First stop band for sound in a laminate of four layers

Longitudinal waves cross an infinite laminate of period 1, obeying −(p u′)′ = λ w u with λ = (2πν)². Its layers have thicknesses d = 0.1, 0.1, 0.6 and 0.2, moduli p = 10, 2, 10 and 10, and densities w = 1.5, 1.5, 1 and 5. Bound the frequencies ν₁ and ν₂ at the edges of the first gap.

Bounds are rounded outwards (lower ones down, upper ones up). Percentages come from the printed numbers, and those after “at least” are rounded down.

The edges are the two lowest antiperiodic eigenvalues λⱼ = 1/xⱼ, and by Hadamard's theorem the period's transfer matrix has (2 + tr T)/4 = Π(1 − λxⱼ). A layer with r = d/p, m = wd and φ² = λrm multiplies (u, pu′) by [[cos φ, r sin φ/φ], [−λm sin φ/φ, cos φ]]. The running product T is a power series with exact rational coefficients, shown here cut short and rounded:

through layer | r | m | T₁₁ | T₁₂ | T₂₁ | T₂₂
1 | 0.01 | 0.15 | 1 − 0.00075λ + 9.3750×10⁻⁸λ² | 0.01 − 0.0000025λ | −0.15λ + 0.0000375λ² | 1 − 0.00075λ + 9.3750×10⁻⁸λ²
2 | 0.05 | 0.15 | 1 − 0.012λ + 0.0000165λ² | 0.06 − 0.00014λ | −0.3λ + 0.0009λ² | 1 − 0.006λ + 0.0000075λ²
3 | 0.06 | 0.6 | 1 − 0.048λ + 0.0004485λ² | 0.12 − 0.00194λ | −0.9λ + 0.0171λ² | 1 − 0.06λ + 0.0004695λ²
4 | 0.02 | 1 | 1 − 0.076λ + 0.0013472λ² | 0.14 − 0.0044067λ | −1.9λ + 0.077433λ² | 1 − 0.19λ + 0.0034262λ²

The full, unrounded product has
(2 + tr T)/4 ≈ 1 − 0.0665 λ + 0.001193333 λ² − 8.278572×10⁻⁶ λ³ + 3.060904×10⁻⁸ λ⁴ − 7.044414×10⁻¹¹ λ⁵ + …

The xⱼ are the Green's operator's eigenvalues, all positive, and Newton's identities give its traces sₙ = Σ xⱼⁿ:
s₁ = Σr Σm/4 = 0.14×1.9/4 = 0.0665
s₂ ≈ 0.0665 s₁ − 0.001193333 × 2 ≈ 0.002035584
s₃ ≈ 0.0665 s₂ − 0.001193333 s₁ + 8.278572×10⁻⁶ × 3 ≈ 8.084541×10⁻⁵
s₄ ≈ 0.0665 s₃ − 0.001193333 s₂ + 8.278572×10⁻⁶ s₁ − 3.060904×10⁻⁸ × 4 ≈ 3.375179×10⁻⁶
s₅ ≈ 0.0665 s₄ − 0.001193333 s₃ + 8.278572×10⁻⁶ s₂ − 3.060904×10⁻⁸ s₁ + 7.044414×10⁻¹¹ × 5 ≈ 1.431424×10⁻⁷

Since x₁ ≤ s₁, ν₁ ≥ 0.617 (Lyapunov, Krein). The ratio sₙ/sₙ₋₁ bounds x₁ from below, being a weighted mean of the xⱼ. Likewise the roots of (s₃ − xs₂)(s₅ − xs₄) = (s₄ − xs₃)² are Ritz values, and bound x₁ and x₂ from below. From these s₂ to s₅, x² − 0.0553416x + 0.000539861 ≈ 0, so x₁ ≥ 0.042697 and x₂ ≥ 0.0126. Each leaves less of s₅ for the other: x₁⁵ + x₂⁵ ≤ s₅, with x₂ ≤ x₁, gives x₁ ≤ 0.042753 and x₂ ≤ 0.0166. The exact traces confirm all four. Without rounding, in terms of ν = 1/(2π√x), and ending at other traces, against a true gap of about 0.57468 (uncertified, from the roots of 2 + tr T):

last trace | ν₁ | ν₂ | share of the gap proved
1 | ≥ 0.617 | ≥ 0.872 | none
2 | [0.749, 0.910] | ≥ 0.891 | none
3 | [0.765, 0.799] | ≥ 0.981 | 31.7%
4 | [0.7687, 0.7753] | [1.08, 1.99] | 53.0%
5 | [0.76973, 0.77023] | [1.23, 1.42] | 80.0%
6 | [0.769845, 0.769873] | [1.319, 1.356] | 95.6%
7 | [0.7698522, 0.7698538] | [1.3401, 1.3463] | 99.2%
8 | [0.7698526, 0.7698528] | [1.3437, 1.3449] | 99.9%
9 | [0.7698526, 0.7698527] | [1.34440, 1.34459] | 99.98%

Nine traces take 10 ms and forbid 0.7698527 < ν < 1.34440, a band 54% as wide as its central frequency. By their upper bounds, the two edges supply at least 64% and 21% of s₁, and 96% and 3.4% of s₃. The travel time is Σ√(rm) ≈ 0.0387 + 0.0866 + 0.190 + 0.141, so Bragg's condition gives ν ≈ 1.10, inside the gap.